An electron in a hard sphere with an axial octupole and an electric field

In atomic units and without spin, H = ½p² + 9(2z³ − 3x²z − 3y²z) + 7z in the continuum ball r < 1, with ψ = 0 at its wall. Enclose E, the lowest level with L_z = 1. Levels are counted within that sector.

Bounds are rounded outwards (lower ones and floors down, upper ones up). Gaps come from the printed numbers.

Split off U = 9(2z³ − 3x²z − 3y²z) + 7z, which is at least −18 − 7 = −25 in the ball. The rest separates, and local energies bound its first levels:
level | orbital | at least | with U = −25
1 | 2p | 10.09 | −14.91
2 | 3d | 16.60 | −8.40
3 | 4f | 24.41 | −0.59
4 | 3p | 29.83 | 4.83
5 | 5g | 33.47 | 8.47
6 | 4d | 41.35 | 16.35
7 | 6h | 43.76 | 18.76
8 | 5f | 54.25 | 29.25

Try f = r(1 − r)Y(1, 1), where Y(ℓ, m) are normalized spherical harmonics with Condon–Shortley signs.
  (2z³ − 3x²z − 3y²z)Y(1, 1) = r³[−(6√5/35)Y(2, 1) + (2√30/21)Y(4, 1)], and ⟨r³⟩ = 7/24.
  zY(1, 1) = r[(√5/5)Y(2, 1)], and ⟨r⟩ = 5/8.
With ⟨½p²⟩ = 21/2, E ≤ 10.5, and the variance is 33.41. Temple's bound E ≥ ⟨H⟩ − variance/(ρ − ⟨H⟩) needs a floor ρ under level 2 but above ⟨H⟩, and −8.40 is too low.

To raise it, replace U by sU − 25(1 − s), so that every level rises with s. A floor ρ for one level then stays valid at larger s. There, each negative root of (H − ρ)v = μ(H − ρ)²v in a basis gives a floor ρ + 1/μ for one of the levels below (Lehmann). With 105 polynomials, and each s chosen beforehand from their Ritz values:
s | floor used | new floors, from level 1 | seconds, given the matrices
0.4 | 29.25 for level 8 | −4.95, 1.46, 9.33, 14.76, 18.50, 26.19, 28.85 | 0.005
0.45 | 28.85 for level 7 | −3.71, 2.67, 10.56, 15.99, 19.75, 27.40 | 0.004
0.7 | 27.40 for level 6 | 2.47, 8.66, 16.67, 22.12, 26.03 | 0.004
0.8 | 26.03 for level 5 | 4.93, 11.03, 19.10, 24.56 | 0.004
1 | 24.56 for level 4 | 9.83, 15.71, 23.92 | 0.004
With ρ = 15.71 as the floor for level 2, the single function f gives E ≥ 10.500 − 33.41/5.21 ≥ 4.0. Two orthogonal functions, each normalized, do better:
function | row of H | row of H² | coefficient
r(1 − r)Y(1, 1) | 10.500, 2.711 | 143.66, 219.37 | 20
r(1 − r)(r − 5/8)Y(1, 1) | 2.711, 32.700 | 219.37, 1600.50 | −3
That mixture has ⟨H⟩ ≈ 4168.98/409 ≈ 10.193, ⟨H²⟩ ≈ 45544.1/409 ≈ 111.35 and variance 7.45, so 8.8 ≤ E ≤ 10.2.

Lehmann's lower bound is Temple's for the best mixture. Here it and Ritz's upper bound use polynomials in r, x, y and z that vanish at the wall, and Δ ≈ 5.88 is the distance to level 2.
degree | functions | Lehmann from 15.71 | Ritz | gap/Δ | seconds, given the matrices
2 | 1 | 4.0 | 10.6 | 1.1 | 0.003
3 | 3 | 8.8 | 10.1 | 0.22 | 0.003
4 | 6 | 9.52 | 9.95 | 0.073 | 0.003
5 | 10 | 9.70 | 9.87 | 0.029 | 0.003
6 | 15 | 9.8310 | 9.8398 | 0.0015 | 0.003
8 | 28 | 9.8350 | 9.8368 | 3.1e-4 | 0.004
10 | 45 | 9.836495 | 9.836550 | 9.4e-6 | 0.004
12 | 66 | 9.8365456 | 9.8365475 | 3.2e-7 | 0.006
The first floor, −8.40, is below E itself.

The best function has ⟨2z³ − 3x²z − 3y²z⟩ ≈ 0.00885 (f has 0) and ⟨z⟩ ≈ −0.0945 (f has 0), and its largest weights are 0.9667 on Y(1, 1), 0.0263 on Y(2, 1), 0.0046 on Y(4, 1), 0.0021 on Y(3, 1) and 2.7e-4 on Y(5, 1) (uncertified).

Scaling the applied fields:
factor | steps in s | level 2's floor before | after | lower | upper
0.1 | 1 | 14.10 | 16.59 | 10.0930 | 10.0931
0.3 | 1 | 9.10 | 16.52 | 10.0744 | 10.0745
0.7 | 4 | −0.90 | 16.16 | 9.9761 | 9.9762
1 | 5 | −8.40 | 15.71 | 9.8365 | 9.8366
1.3 | 6 | −15.90 | 15.12 | 9.6176 | 9.6177